Anticommutation bounds for the Kitaev model on a trivalent cage of 2 triangles, 3 quadrilaterals, 2 pentagons and 2 heptagons

With Pauli matrices X, Y, Z on 14 sites, H is the sum of
−XᵢXⱼ on i–j = 1–2, 3–4, 5–6, 7–11, 8–9, 10–14, 12–13
−2YᵢYⱼ on i–j = 1–6, 2–3, 4–5, 7–8, 9–10, 11–12, 13–14
−2ZᵢZⱼ on i–j = 1–3, 2–13, 4–9, 5–8, 6–7, 10–11, 12–14
Bound its lowest eigenvalue E₀.

Bounds are rounded outwards (lower ones down, upper ones up). Percentages come from the printed bounds.

The 21 terms alone give E₀ ≥ −7×1 − 14×2 = −35. If strings P anticommute in pairs, (Σ cP)² = Σ c². Split H into such groups, and add up their minima:
  −X₁X₂ − 2Y₂Y₃ − 2Z₁Z₃ ≥ −3
  −X₃X₄ − 2Y₄Y₅ − 2Z₄Z₉ ≥ −3
  −X₅X₆ − 2Y₁Y₆ − 2Z₆Z₇ ≥ −3
  −X₇X₁₁ ≥ −1
  −X₈X₉ − 2Y₇Y₈ − 2Z₅Z₈ ≥ −3
  −X₁₀X₁₄ − 2Y₉Y₁₀ − 2Z₁₀Z₁₁ ≥ −3
  −X₁₂X₁₃ − 2Y₁₃Y₁₄ − 2Z₂Z₁₃ ≥ −3
  −2Y₁₁Y₁₂ − 2Z₁₂Z₁₄ ≥ −√8
So E₀ ≥ −6×3 − 1 − √8 ≥ −21.829.

Halving some terms between two groups does better:
  −0.5X₁X₂ − Y₁Y₆ − Z₁Z₃ ≥ −1.5
  −0.5X₁X₂ − Y₂Y₃ − Z₂Z₁₃ ≥ −1.5
  −0.5X₃X₄ − Y₂Y₃ − Z₁Z₃ ≥ −1.5
  −0.5X₃X₄ − Y₄Y₅ − Z₄Z₉ ≥ −1.5
  −0.5X₅X₆ − Y₁Y₆ − Z₆Z₇ ≥ −1.5
  −0.5X₅X₆ − Y₄Y₅ − Z₅Z₈ ≥ −1.5
  −0.5X₇X₁₁ − Y₇Y₈ − Z₆Z₇ ≥ −1.5
  −0.5X₇X₁₁ − Y₁₁Y₁₂ − Z₁₀Z₁₁ ≥ −1.5
  −0.5X₈X₉ − Y₇Y₈ − Z₅Z₈ ≥ −1.5
  −0.5X₈X₉ − Y₉Y₁₀ − Z₄Z₉ ≥ −1.5
  −0.5X₁₀X₁₄ − Y₉Y₁₀ − Z₁₀Z₁₁ ≥ −1.5
  −0.5X₁₀X₁₄ − Y₁₃Y₁₄ − Z₁₂Z₁₄ ≥ −1.5
  −0.5X₁₂X₁₃ − Y₁₁Y₁₂ − Z₁₂Z₁₄ ≥ −1.5
  −0.5X₁₂X₁₃ − Y₁₃Y₁₄ − Z₂Z₁₃ ≥ −1.5
So E₀ ≥ −14×1.5 ≥ −21.000.

From above, take a stabilizer state with Y₁Y₆ = Y₂Y₃ = Y₄Y₅ = Y₇Y₈ = Y₉Y₁₀ = Y₁₁Y₁₂ = Y₁₃Y₁₄ = +1. The other 14 terms average 0, as each anticommutes with one of these (X₁X₂ with Y₁Y₆, X₃X₄ with Y₂Y₃, X₅X₆ with Y₁Y₆, X₇X₁₁ with Y₇Y₈, X₈X₉ with Y₇Y₈, X₁₀X₁₄ with Y₉Y₁₀, X₁₂X₁₃ with Y₁₁Y₁₂, Z₁Z₃ with Y₁Y₆, …). So E₀ ≤ −7×2 = −14.

A Lanczos vector on 16,384 states certifies E₀ ≤ −19.43567. Relative to that upper bound, the groups are 8.0% off and the stabilizer state 28%. A moment bound minimizes ⟨H⟩ requiring only ⟨O†O⟩ ≥ 0, for O in the span of 1 and:
  the 42 single Paulis (21 moments after symmetry): no gain over −35
  the 21 terms, knowing only which anticommute (Lovász): E₀ ≥ −21.001, 8.1% off
  the terms, with their true products (189 moments): E₀ ≥ −21.001, 8.1% off
  + all strings on a site or bond (314 moments, 0.1 s): E₀ ≥ −21.001, 8.1% off
  + products of touching terms (879 moments, 0.4 s): E₀ ≥ −19.655, 1.1% off
  + products of any two terms (3684 moments, 23 s): E₀ ≥ −19.487, 0.26% off

Uncertified means of each type of term:
term | Lovász | last relaxation | a ground state
XX | 0.333 | 0.323 | 0.304
YY | 0.667 | 0.577 | 0.577
ZZ | 0.667 | 0.654 | 0.660